Which operators carry a lower bound: 6 electrons in 6 orbitals of carbonyl selenide with its O–C bond stretched to 2.35 Å

Carbonyl selenide (COSe, SMILES O=C=[Se]), with its O–C bond stretched from 1.15 to 2.35 Å. It lies along z. Bond lengths in Å: C–Se 1.67. We keep 6 electrons in 6 localized RHF/def2-SVP orbitals, and freeze the other 42. Filled in the mean field: 1 = sp(C), 2 = px(O), 3 = py(O). Empty: 4 = πx*(C–Se), 5 = πy*(C–Se), 6 = pz(O).

Let a_p and b_p remove an up and a down electron from orbital p, and E_pq = a_p†a_q + b_p†b_q. Then H = Σ h_pq E_pq + ½ Σ (pq|rs) (E_pq E_rs − δ_qr E_ps) is defined by these rounded integrals, with h_pq = h_qp and (pq|rs) = (qp|rs) = (rs|pq). Any others are set to zero. That can drop small repulsion integrals, apart from their mean field, which we add to h. With that and the rounding, this H is only a model of the active space. Energies are in millihartree.
h11 = −2312, h22 = −3266, h33 = −3266, h44 = −1567, h55 = −1567, h66 = −3246, h16 = 253, h24 = 68, h35 = 68
(11|11) = 619, (11|22) = 277, (11|33) = 277, (11|44) = 469, (11|55) = 469, (11|66) = 320, (22|22) = 796, (22|33) = 716, (22|44) = 195, (22|55) = 194, (22|66) = 706, (33|33) = 796, (33|44) = 194, (33|55) = 195, (33|66) = 706, (44|44) = 481, (44|55) = 439, (44|66) = 221, (55|55) = 481, (55|66) = 221, (66|66) = 773
(12|12) = 2, (13|13) = 2, (14|14) = 69, (15|15) = 69, (16|16) = 41, (23|23) = 40, (24|24) = 2, (26|26) = 39, (35|35) = 2, (36|36) = 39, (45|45) = 21, (46|46) = 4, (56|56) = 4
(11|16) = 79, (11|24) = 8, (11|35) = 8, (22|16) = −87, (22|24) = −30, (22|35) = −26, (33|16) = −87, (33|24) = −26, (33|35) = −30, (44|16) = 66, (44|24) = 10, (44|35) = 8, (55|16) = 66, (55|24) = 8, (55|35) = 10, (66|16) = −90, (66|24) = −24, (66|35) = −24
(12|14) = 5, (12|26) = −8, (13|15) = 5, (13|36) = −8, (14|46) = 16, (15|56) = 16, (16|24) = 7, (16|35) = 7, (23|25) = −2, (23|34) = −2, (24|35) = 2, (26|46) = −2, (36|56) = −2

E₀ is the lowest energy of this finite-basis H for 6 electrons with total spin 0. ⟨H⟩ is linear in the moments γ_pq = ⟨E_pq⟩ and Γ(pq|rs) = ⟨E_pq E_rs⟩ − δ_qr γ_ps, the spin-free one- and two-electron reduced density matrices (RDMs). As H is real, we can take the state to be real, with γ_pq = γ_qp and Γ(pq|rs) = Γ(rs|pq) = Γ(qp|sr). Minimizing ⟨H⟩ over all values of the moments that meet a chosen set of necessary conditions is a semidefinite program, and gives a lower bound (the variational 2-RDM method, or bootstrap).

Our operators are the excitations E_pq, the triplet excitations M_pq = √6 b_p†a_q, the singlet pairs S_pq = b_q a_p + b_p a_q, the triplet pairs T_pq = √6 a_q a_p, the hole pairs S† and T†, and c_p = √2 a_p and c†. The square roots only clear fractions. Averaging a state over all directions of its spin leaves γ and Γ unchanged, so we always do so, for trial states too. Then γ and Γ determine the averages of our operators' products. Normal ordering gives
⟨E_pq†E_rs⟩ = δ_pr γ_qs + Γ(qp|rs)
⟨M_pq†M_rs⟩ = 3δ_pr γ_qs − Γ(qp|rs) − 2Γ(qs|rp)
⟨S_pq†S_rs⟩ = Γ(pr|qs) + Γ(ps|qr)
⟨T_pq†T_rs⟩ = Γ(pr|qs) − Γ(ps|qr)
For holes, add 2δ_pq w_rs + 2δ_rs w_pq − δ_ps w_rq − δ_rq w_ps to each Γ(pq|rs), where w = δ − γ.

The N-representability conditions that we impose are:
- Sum rules, two for the number of electrons and one for the total spin: R = Σ γ_pp − 6, R_pq = Σ_r Γ(pq|rr) − 5γ_pq and V_pq = Σ_r Γ(pr|rq) + γ_pq are zero.
- Box bounds: 0 ≤ γ_pp ≤ 2, 0 ≤ Γ(pp|qq) ≤ 4, and any other γ is within ±1 and Γ within ±2.
- ⟨A†A⟩ ≥ 0 for each single operator A above.
- The square O†O has ⟨O†O⟩ ≥ 0 for every real combination O of the operators in a chosen basis, so that their moment matrix ⟨A†B⟩ is positive semidefinite. It has a block for each type of operator, and the constant 1 counts as type E. Complete blocks give the P (S, T), Q (S†, T†) and G (E, M) conditions.

This H is small enough to diagonalize, so we do that first. To make a trial state, we take the main kets of the exact lowest state, and optimize and round their amplitudes. This trial state, which we don't normalize, gives an upper bound. In its kets, pq creates the singlet pair a_p†b_q† + a_q†b_p†, and pp creates a_p†b_p†.
ψ = 100|11 22 33⟩ − 28|11 22 66⟩ − 28|11 33 66⟩ − 9|22 33 44⟩ − 9|22 33 55⟩ − 5|16 22 35⟩ − 5|16 24 33⟩ + 3|11 22 35⟩ + 3|11 24 33⟩ + 3|22 44 66⟩ + 3|22 55 66⟩ + 3|33 44 66⟩ + 3|33 55 66⟩ − 2|14 26 33⟩ − 2|15 22 36⟩ − 2|22 33 66⟩
Its energy is U ≈ −10523.266, and its correlation energy, counted from its first ket, is 38. The orbitals hold 1.95, 1.86, 1.86, 0.02, 0.02 and 0.28 electrons, each rounded separately. By the gap we mean U minus the lower bound, and by a gain or loss a rise or fall of the lower bound. We also use E₀ to judge our progress and decide when to stop.

We start with all 157 operators in the basis. The bound is then −10529.89, and the gap is 6.62. Adding the T1 and T2 conditions as well, ⟨O†O + OO†⟩ ≥ 0 for every cubic O, would leave 0.828. The question is which of our operators the bound needs, if we let the gap grow to a limit of about 24. Choices are made before rounding, and ties or very near ties are broken arbitrarily. Gains, losses and computed bounds follow from the rounded gaps, so a very small gain or loss shows as zero. Moments, matrix entries, weights and other diagnostics are each rounded from unrounded values, so they can disagree in the last digits, or show as zero when small. Numbers are computed in floating point unless they are called proved. Proved bounds are rounded outwards, and the windows between them come from the printed numbers, as do percentages. By the minimizer we mean the optimal moments, taken near their analytic centre if they aren't unique.

Leaving aside the smallest blocks:
block | operators | gap without it | gap with no other block
E | 37 | 1423 | 129.6
M | 36 | 9.39 | 1897
S | 21 | 12.95 | 2919
S† | 21 | 32.0 | 2923
T | 15 | 6.74 | 5322
T† | 15 | 6.68 | 5322

The dual solution is a certificate: it writes ⟨H⟩ as the bound plus nonnegative terms, such as weighted squares. A term's slack is its value in ψ, so the slacks add up to the gap and show where the bound, or ψ, falls short. In a tight certificate, an operator's square can therefore have a large weight only if the operator nearly annihilates ψ. A certificate's split into squares isn't unique, so squares that we quote in different places can come from different splits.

These are some of the certificate's main squares:
weight | operator | slack
301 | E22 + E33 + E66 − 3.98 + … | 0.9
67 | S11† + 0.18 S16† + 0.12 S66† + 0.11 S44† + … | 2.4
59 | S44 + 0.12 S11 + 0.09 S16 + 0.09 S55 + … | 0.3
59 | S55 + 0.11 S11 + 0.09 S16 + 0.06 S35 + … | 0.2
25 | S16† + 0.31 S24† + 0.31 S35† − 0.12 S66† + … | 0.7
13 | S22† + 0.78 S33† + 0.47 S66† + 0.04 S35† + … | 0.05
5.5 | M36 + 0.91 M15 − 0.34 M63 + 0.29 M31 + … | 0.3
5.5 | M26 + 0.91 M14 − 0.34 M62 + 0.29 M21 + … | 0.3
The sum E22 + E33 + E66 counts the electrons in px(O), py(O) and pz(O) together, and that number fluctuates much less than its parts: its variance is 0.0043 in ψ, against 0.26 for E22 alone.
To see why S11† and S44† go together, note that S11†|22 33 44⟩ = S44†|11 22 33⟩. These kets have amplitudes −9 and 100 in ψ, so they cancel in S11† + 0.09 S44†. Its square averages to 0.035 in ψ, against 0.068 for S11† alone.
Note that S44|22 33 44⟩ = S11|11 22 33⟩. These kets have amplitudes −9 and 100 in ψ, so they cancel in S44 + 0.09 S11. Its square averages to 0.00025 in ψ, against 0.033 for S44 alone.

Losses from leaving out sum rules instead: the R_pp → 0.00; the other R_pq → 0.00; the spin rules → 54.3; all but R → 55.3.

We first remove the whole of blocks T†, c and c†, which leaves a gap of 6.68. We then try removing each operator in turn, and drop E43, E44, E52, E55, M22, M42, M43, M45, M52, M53, M54, M56, M61, S22, S66, S12†, S13†, S14†, S15†, S23†, S25†, S26†, S34†, S36†, S45†, S46†, S56†, T12, T13, T14, T15, T16, T24, T25, T26, T34, T35, T36, T46 and T56, which add little. That leaves a gap of 6.79. From here we remove one operator at a time. Removing an operator is like adding an infinite ε to its diagonal entry in the moment matrix. As ε grows, the bound falls at the rate Z, the operator's diagonal entry in the certificate's Gram matrix. But Z shrinks as other operators take over, at first over the range r = −Z/(dZ/dε). So Zr is a rough guide to the loss. It is usually too low, and far too low if the others can't take over fully. One extra solve gives Z and r for every operator, from the interior-point solver's Hessian on the central path at a barrier weight of gap/200. The first time, we try every removal by solving again. After that we try the four with the least Zr, five at random, and those that lost least when last tried. We take the one that loses least, and the tables show it with a random sample of the others that we tried.

Next we remove these, with the gap after each: M32 → 6.80; M23 → 6.81; M33 → 6.81; M44 → 6.83; M55 → 6.84; M46 → 6.86; E46 → 6.87; M25 → 6.91; M34 → 6.91; M12 → 6.95; M13 → 6.97; E11 → 7.00; E56 → 7.09; M65 → 7.13; M64 → 7.16.

With 75 operators left, the gap is 7.16. We try 9 removals, and show 6.
operator | Z | r | Zr | loss
E21 | 0.71 | 0.11 | 0.078 | 0.06
E31 | 0.80 | 0.10 | 0.080 | 0.06
E64 | 8.4 | 0.092 | 0.77 | 0.91
S23 | 0.038 | 1.5 | 0.057 | 0.65
S33 | 0.015 | 3.0 | 0.045 | 0.07
S34 | 0.51 | 0.087 | 0.044 | 0.23
We remove E31, which moves an electron from sp(C) to py(O).
The new minimizer has Γ(13|65) = −0.090 (−0.04 in ψ; coefficient 0 in ⟨H⟩), Γ(56|65) = −0.028 (−0.001 in ψ; coefficient 4 in ⟨H⟩, counting every term with this moment), γ11 = 1.90 (1.95 in ψ), γ55 = 0.062 and Γ(13|31) = −1.78. For O = E65 + 0.6 E31,
⟨O†O⟩ = [γ55 + Γ(56|65)] + 0.36[γ11 + Γ(13|31)] + 1.2Γ(13|65) = 0.034 + 0.043 − 0.108 = −0.031, against 0.022 in ψ.

Next we remove these, with the gap after each: E21 → 7.25; S33 → 7.31; S25 → 7.52; S34 → 7.62.

With 70 operators left, the gap is 7.62. We try 13 removals, and show 9.
operator | Z | r | Zr | loss
E14 | 47 | 0.033 | 1.6 | 3.59
M15 | 3.7 | 0.13 | 0.48 | 1.75
M16 | 1.0 | 0.21 | 0.21 | 0.25
M21 | 0.52 | 0.44 | 0.23 | 0.30
S12 | 0.20 | 1.4 | 0.28 | 0.71
S24 | 0.50 | 0.11 | 0.055 | 1.12
S35 | 0.50 | 0.11 | 0.055 | 1.12
S44 | 51 | 0.39 | 20 | 9.70
S11† | 55 | 0.39 | 21 | 30.1
We remove M16, which moves an electron from pz(O) to sp(C) and flips its spin.
The new minimizer has Γ(11|16) = −0.152 (−0.01 in ψ; coefficient 158 in ⟨H⟩), Γ(16|61) = −0.174 (−0.25 in ψ; coefficient 41 in ⟨H⟩), γ11 = 1.909 (1.95 in ψ), γ16 = −0.134, γ66 = 0.300, Γ(11|11) = 1.890, Γ(11|66) = 0.452, Γ(16|66) = −0.023 and Γ(66|66) = 0.237. For O = M11 + 0.6 M66 − 0.5 M16,
⟨O†O⟩ = [3γ11 − 3Γ(11|11)] + 0.36[3γ66 − 3Γ(66|66)] + 0.25[3γ66 − 2Γ(11|66) − Γ(16|61)] − 1.2[Γ(11|66) + 2Γ(16|61)] − [3γ16 − 3Γ(11|16)] + 1.8Γ(16|66) = 0.057 + 0.068 + 0.043 − 0.125 − 0.054 − 0.041 = −0.052, against 0.022 in ψ.

Next we remove these, with the gap after each: S23 → 8.26; S45 → 8.26; T23 → 8.26; T45 → 8.26; E41 → 8.66; E51 → 8.73; M31 → 9.20; M21 → 9.29; E23 → 9.68; E32 → 10.09; M14 → 10.63.

With 58 operators left, the gap is 10.63. We try 11 removals, and show 7.
operator | Z | r | Zr | loss
E34 | 4.7 | 0.10 | 0.47 | 7.93
M15 | 1.8 | 0.087 | 0.16 | 0.53
M24 | 2.4 | 0.22 | 0.53 | 0.84
M41 | 0.090 | 2.1 | 0.19 | 0.42
S24 | 0.48 | 0.15 | 0.072 | 2.04
S16† | 8.7 | 0.16 | 1.4 | 6.83
S24† | 0.53 | 0.33 | 0.17 | 11.70
We remove M41, which moves an electron from sp(C) to πx*(C–Se) and flips its spin.
The new minimizer has Γ(16|24) = −0.35 (−0.14 in ψ; coefficient 14 in ⟨H⟩) and Γ(22|66) = 0.320 (0.289 in ψ). For A = M26, B = M62 and C = M41,
⟨A†A⟩ = 3γ66 − 2Γ(22|66) − Γ(26|62) = 0.38
⟨A†B⟩ = −3Γ(26|26) = 1.36, ⟨B†B⟩ = 3γ22 − 2Γ(22|66) − Γ(26|62) = 5.02
⟨A†C⟩ = −Γ(14|26) − 2Γ(16|24) = 0.80, ⟨B†C⟩ = −2Γ(12|64) − Γ(14|62) = −0.05, ⟨C†C⟩ = 3γ11 − 2Γ(11|44) − Γ(14|41) = 5.58
So O = A − 0.3B − 0.1C has ⟨O†O⟩ = −0.091, against 0.031 in ψ.

Next we remove these, with the gap after each: M26 → 11.05; M62 → 11.05; M51 → 11.44.

With 54 operators left, the gap is 11.44. We try 11 removals, and show 6.
operator | Z | r | Zr | loss
E42 | 0.50 | 1.5 | 0.75 | 3.42
E64 | 4.7 | 0.18 | 0.85 | 1.66
M15 | 1.1 | 0.15 | 0.17 | 0.19
M24 | 2.2 | 0.22 | 0.48 | 0.46
M63 | 0.17 | 1.6 | 0.27 | 0.19
S35† | 0.51 | 0.24 | 0.12 | 10.91
We remove M15, which moves an electron from πy*(C–Se) to sp(C) and flips its spin.
The new minimizer has Γ(16|35) = −0.31 (−0.14 in ψ; coefficient 14 in ⟨H⟩) and Γ(13|65) = 0.02 (−0.04 in ψ; coefficient 0 in ⟨H⟩). For A = M15, B = M36 and C = M63,
⟨A†A⟩ = 3γ55 − 2Γ(11|55) − Γ(15|51) = 0.17
⟨A†B⟩ = −2Γ(13|65) − Γ(15|63) = −0.07, ⟨B†B⟩ = 3γ66 − 2Γ(33|66) − Γ(36|63) = 0.39
⟨A†C⟩ = −Γ(15|36) − 2Γ(16|35) = 0.73, ⟨B†C⟩ = −3Γ(36|36) = 1.33, ⟨C†C⟩ = 3γ33 − 2Γ(33|66) − Γ(36|63) = 5.03
So O = A + B − 0.4C has ⟨O†O⟩ = −0.42, against 0.13 in ψ.

Next we remove these, with the gap after each: M36 → 11.63; M63 → 11.63.

With 51 operators left, the gap is 11.63. We try 12 removals, and show 7.
operator | Z | r | Zr | loss
E65 | 4.5 | 0.19 | 0.86 | 1.73
M11 | 4.5 | 0.20 | 0.90 | 1.12
M24 | 2.3 | 0.22 | 0.51 | 0.47
M66 | 1.1 | 0.45 | 0.50 | 0.57
S13 | 0.41 | 1.4 | 0.57 | 1.10
S24 | 0.68 | 0.14 | 0.10 | 1.85
S35 | 0.68 | 0.14 | 0.10 | 1.85
We remove M24, which moves an electron from πx*(C–Se) to px(O) and flips its spin.
The new minimizer has Γ(12|41) = −0.23 (−0.05 in ψ; coefficient 10 in ⟨H⟩) and Γ(16|61) = −0.15 (−0.25 in ψ; coefficient 41 in ⟨H⟩). For A = M11, B = M24 and C = M66,
⟨A†A⟩ = 3γ11 − 3Γ(11|11) = 0.06
⟨A†B⟩ = −Γ(11|24) − 2Γ(12|41) = 0.18, ⟨B†B⟩ = 3γ44 − 2Γ(22|44) − Γ(24|42) = 0.13
⟨A†C⟩ = −Γ(11|66) − 2Γ(16|61) = −0.10, ⟨B†C⟩ = −Γ(24|66) − 2Γ(26|64) = 0.16, ⟨C†C⟩ = 3γ66 − 3Γ(66|66) = 0.26
So O = A − 0.9B + 0.6C has ⟨O†O⟩ = −0.36, against 0.021 in ψ.

Next we remove M66, which leaves a gap of 12.51.

With 49 operators left, the gap is 12.51. We try 10 removals, and show 8.
operator | Z | r | Zr | loss
M11 | 1.6 | 0.15 | 0.24 | 0.24
M35 | 2.2 | 0.16 | 0.35 | 0.24
S13 | 0.45 | 1.8 | 0.81 | 1.48
S26 | 1.8 | 0.43 | 0.77 | 1.96
S35 | 0.71 | 0.14 | 0.10 | 1.70
S16† | 6.2 | 0.61 | 3.8 | 6.38
S35† | 0.79 | 0.29 | 0.23 | 11.14
S55† | 1.0 | 5.9 | 5.9 | 15.01
We remove M11, which flips the spin in sp(C).
The new minimizer has Γ(13|51) = −0.183 (−0.05 in ψ; coefficient 10 in ⟨H⟩), γ11 = 1.901 (1.95 in ψ), γ55 = 0.074, Γ(11|11) = 1.893, Γ(11|35) = 0.21, Γ(33|55) = 0.05 and Γ(35|53) = 0.04. For O = M11 − 0.8 M35,
⟨O†O⟩ = [3γ11 − 3Γ(11|11)] + 0.64[3γ55 − 2Γ(33|55) − Γ(35|53)] + 1.6[Γ(11|35) + 2Γ(13|51)] = 0.024 + 0.052 − 0.250 = −0.174, against 0.042 in ψ.

Next we remove M35, which leaves a gap of 12.75.

With 47 operators left, the gap is 12.75. We try 13 removals, and show 8.
operator | Z | r | Zr | loss
E63 | 1.6 | 1.9 | 3.0 | 4.90
E65 | 3.8 | 0.25 | 1.0 | 2.54
S12 | 0.47 | 1.8 | 0.85 | 1.24
S13 | 0.47 | 1.8 | 0.85 | 1.24
S24 | 0.57 | 0.18 | 0.10 | 1.90
S35 | 0.57 | 0.18 | 0.10 | 1.90
S22† | 19 | 2.6 | 49 | 146.8
S35† | 0.74 | 0.36 | 0.27 | 11.52
We remove S12, which takes a singlet pair from sp(C) and px(O).
The new minimizer has Γ(16|24) = −0.46 (−0.14 in ψ; coefficient 14 in ⟨H⟩), Γ(14|26) = −0.22 (0.02 in ψ; coefficient 0 in ⟨H⟩), Γ(11|22) = 3.45, Γ(12|21) = −1.74, Γ(44|66) = 0.09 and Γ(46|64) = −0.06. For O = S46 + 0.4 S12,
⟨O†O⟩ = [Γ(44|66) + Γ(46|64)] + 0.16[Γ(11|22) + Γ(12|21)] + 0.8[Γ(14|26) + Γ(16|24)] = 0.03 + 0.27 − 0.54 = −0.24, against 0.21 in ψ.

Next we remove S13, which leaves a gap of 15.14.

With 45 operators left, the gap is 15.14. We try 10 removals, and show 9.
operator | Z | r | Zr | loss
E26 | 3.8 | 0.25 | 1.0 | 2.18
E36 | 3.8 | 0.25 | 1.0 | 2.18
E45 | 1.2 | 0.25 | 0.30 | 7.95
E54 | 1.2 | 0.25 | 0.30 | 7.95
E61 | 1.6 | 1.2 | 1.9 | 5.61
S24 | 0.54 | 0.21 | 0.11 | 1.56
S26 | 2.2 | 0.34 | 0.75 | 1.39
S46 | 8.2 | 0.31 | 2.5 | 3.45
S11† | 52 | 2.3 | 120 | 42.2
We remove S26, which takes a singlet pair from px(O) and pz(O).
The new minimizer has Γ(26|64) = −0.41 (0.00 in ψ; coefficient −4 in ⟨H⟩), Γ(22|66) = 0.30, Γ(24|66) = 0.04, Γ(26|62) = −0.16, Γ(44|66) = 0.09 and Γ(46|64) = −0.08. For O = S46 + 0.8 S26,
⟨O†O⟩ = [Γ(44|66) + Γ(46|64)] + 0.64[Γ(22|66) + Γ(26|62)] + 1.6[Γ(24|66) + Γ(26|64)] = 0.01 + 0.09 − 0.59 = −0.49, against 0.10 in ψ.

Next we remove S35, which leaves a gap of 18.02.

With 43 operators left, the gap is 18.02. We try 11 removals, and show 8.
operator | Z | r | Zr | loss
E45 | 1.3 | 0.23 | 0.30 | 7.93
E54 | 1.3 | 0.27 | 0.35 | 7.35
E65 | 2.7 | 0.20 | 0.54 | 1.53
E66 | 293 | 3.3 | 967 | 1126
S24 | 0.56 | 0.22 | 0.12 | 1.56
S36 | 2.0 | 0.33 | 0.66 | 1.39
S44 | 54 | 1.0 | 54 | 17.2
S24† | 1.0 | 0.33 | 0.33 | 11.87
We remove S36, which takes a singlet pair from py(O) and pz(O).
The new minimizer has Γ(36|65) = −0.38 (0.00 in ψ; coefficient −4 in ⟨H⟩), Γ(33|66) = 0.30, Γ(35|66) = 0.01, Γ(36|63) = −0.16, Γ(55|66) = 0.09 and Γ(56|65) = −0.07. For O = S56 + 0.8 S36,
⟨O†O⟩ = [Γ(55|66) + Γ(56|65)] + 0.64[Γ(33|66) + Γ(36|63)] + 1.6[Γ(35|66) + Γ(36|65)] = 0.02 + 0.09 − 0.59 = −0.48, against 0.10 in ψ.

Next we remove these, with the gap after each: E65 → 19.55; E36 → 20.62.

With 40 operators left, the gap is 20.62. We try 10 removals, and show 8.
operator | Z | r | Zr | loss
E14 | 19 | 0.073 | 1.4 | 24.9
E15 | 19 | 0.10 | 1.9 | 25.0
E26 | 6.2 | 0.27 | 1.7 | 1.26
E45 | 1.4 | 0.25 | 0.35 | 7.79
E54 | 1.2 | 0.29 | 0.35 | 7.97
E62 | 1.5 | 1.3 | 2.0 | 0.85
E63 | 1.2 | 1.3 | 1.6 | 0.41
S24 | 0.63 | 0.22 | 0.14 | 1.24
We remove E63, which moves an electron from py(O) to pz(O).
The new minimizer has Γ(13|36) = 0.64 (0.01 in ψ; coefficient −16 in ⟨H⟩), γ33 = 1.79, Γ(13|31) = −1.69 and Γ(36|63) = −0.22. For O = E13 − 0.4 E63,
⟨O†O⟩ = [γ33 + Γ(13|31)] + 0.16[γ33 + Γ(36|63)] − 0.8Γ(13|36) = 0.100 + 0.251 − 0.512 = −0.161, against 0.31 in ψ.

Next we remove E62, which leaves a gap of 21.47.

With 38 operators left, the gap is 21.47. We try 9 removals, and show 8.
operator | Z | r | Zr | loss
E26 | 2.4 | 0.16 | 0.38 | 0.45
E64 | 1.7 | 0.22 | 0.37 | 0.45
E66 | 296 | 2.9 | 858 | 1230
S14 | 81 | 0.12 | 10 | 97.9
S16 | 2.0 | 0.47 | 0.94 | 14.2
S24 | 0.72 | 0.22 | 0.16 | 1.09
S16† | 10 | 2.2 | 22 | 92.3
S33† | 17 | 2.0 | 34 | 196.7
We remove E26, which moves an electron from pz(O) to px(O).
The new minimizer has Γ(26|46) = 0.33 (−0.01 in ψ; coefficient −4 in ⟨H⟩), γ44 = 0.15, γ66 = 0.29, Γ(26|62) = −0.23 and Γ(46|64) = −0.05. For O = E26 − 0.9 E64,
⟨O†O⟩ = [γ66 + Γ(26|62)] + 0.81[γ44 + Γ(46|64)] − 1.8Γ(26|46) = 0.06 + 0.08 − 0.59 = −0.45, against 0.18 in ψ.

Next we remove these, with the gap after each: E64 → 21.92; S24 → 22.62.

Every removal that we try now would take the gap past our limit, so we stop. A check of all the removals shows that the cheapest, of E61, would raise it to 25.30. We end with these 35 operators, for which the bound is −10545.89 and the gap is 22.62:
Block E: 1, E12, E13, E14, E15, E16, E22, E24, E25, E33, E34, E35, E42, E45, E53, E54, E61, E66
Block S: S11, S14, S15, S16, S44, S46, S55, S56
Block S†: S11†, S16†, S22†, S24†, S33†, S35†, S44†, S55†, S66†

Losses don't add. Two operators that can stand in for each other lose more together than the sum, and two that need each other lose less. We try a random 40 of the 363 pairs that share an orbital or a block. These are the three that lose most relative to the sum, the two that lose least, and three more at random:
A | B | without A | without B | without both
E14 | E42 | 25.2 | 8.0 | 40.7
E14 | S16 | 25.2 | 14.8 | 39.1
E16 | S66† | 246.0 | 178.0 | 528
E24 | S14 | 69.7 | 185.6 | 248.0
E42 | S14 | 8.0 | 185.6 | 188.9
E54 | S44 | 8.0 | 15.8 | 29.9
S16 | S55 | 14.8 | 15.8 | 21.6
S46 | S56 | 185.6 | 185.6 | 186.5

For a proof in whole numbers, we take the conditions that we chose, and leave out operators or split blocks wherever that loses little. We then search for whole numbers near their sum-of-squares certificate for 10⟨H⟩, by lattice reduction and simulated annealing, having found nothing good enough for 2⟨H⟩ or 4⟨H⟩. Each Gram matrix Z below is given by its lower triangle. It is positive semidefinite, since in Gaussian elimination every pivot is positive, and so Σ Z_AB ⟨A†B⟩ ≥ 0.

1: 47706
E22: −12090 3068
E33: −12068 3059 3056
E66: −11701 2965 2962 2890
E16: 4926 −1227 −1228 −1189 721
E35: 1047 −273 −271 −258 64 109
E24: 1096 −289 −279 −261 62 14 100
E42: 253 −61 −61 −59 64 9 −6 10
E61: 253 −63 −62 −55 53 14 6 8 10
E53: 270 −67 −65 −62 56 −4 11 6 6 8
Pivots: 47706, 4.1, 3.1, 19, 23, 48, 16, 0.08, 0.38, 0.46

E14: 205
E12: 70 25
Pivots: 205, 1.1

E15: 205
E13: 70 31
Pivots: 205, 7.1

E34: 132
E25: 0 128
E45: −18 20 11
E54: 20 −12 −7 7
Pivots: 132, 128, 5.4, 1.8

S55: 527
S44: 42 526
S11: 89 88 29
S16: 56 56 20 17
Pivots: 527, 523, 1.4, 1.4

S14: 1015
S46: 240 57
Pivots: 1015, 0.25

S15: 1015
S56: 240 57
Pivots: 1015, 0.25

S11†: 599
S33†: 5 211
S22†: 5 100 204
S16†: 205 −40 −40 88
S66†: 76 97 97 2 72
S24†: 25 −10 −5 0 −10 69
S35†: 25 −12 −10 0 −10 0 60
S44†: 84 0 8 24 10 20 9 17
S55†: 83 7 0 24 10 6 20 14 17
Pivots: 599, 211, 157, 6.5, 1.2, 30, 3.5, 0.09, 0.008

Single squares, with |O|² = O†O: 25|M35|² + 31|M24|² + 634|S45|² + 97|S36†|² + 93|S26†|² + 218|S23†|² + 209|S13†|² + 211|S12†|² + 321|T16†|²
Sum rules: −8214 R + 2148 R11 + 840 R16 + 411 R22 + 160 R24 + 413 R33 + 160 R35 + 1527 R44 + 1527 R55 + 626 R66 − 309 V11 − 160 V16 + 93 V22 − 40 V24 + 89 V33 − 40 V35 − 221 V44 − 221 V55 + 204 V66
Subtract the averages of all these from 10⟨H⟩. For example, these coefficients of 10⟨H⟩ split as follows:
γ24: 1360 = 2260 (E) − 60 (S†) − 840 (sum rules)
Γ(14|14): 690 = 352 (S) + 336 (S†) + 2 (remainder)
Γ(15|15): 690 = 356 (S) + 332 (S†) + 2 (remainder)
Γ(16|61): 410 = 731 (E) − 321 (single squares) + 17 (S) + 88 (S†) − 105 (sum rules)
Γ(23|32): 400 = 218 (single squares) + 182 (sum rules)
Γ(26|26): 390 = 388 (S†) + 2 (remainder)
Γ(36|36): 390 = 388 (S†) + 2 (remainder)
The remainder is −105486 − γ33 + 2Γ(14|14) + 2Γ(15|15) + 5Γ(22|44) + 2Γ(22|55) + 2Γ(26|26) + 2Γ(36|36) + 13Γ(44|44) + 702Γ(44|55) + 11Γ(55|55) + Γ(66|66), which by the box bounds is at least −105504.
So E₀ ≥ −105504/10. The computed bound was −10545.89, so this shorter proof gives up 4.51.

With the trial state, we have proved −10550.40 ≤ E₀ ≤ −10523.26, a window of 27.14, or 71% of ψ's correlation energy. Our earlier diagonalization gave E₀ ≈ −10523.96, so the lower bound is off by 26.44 and the upper by 0.70.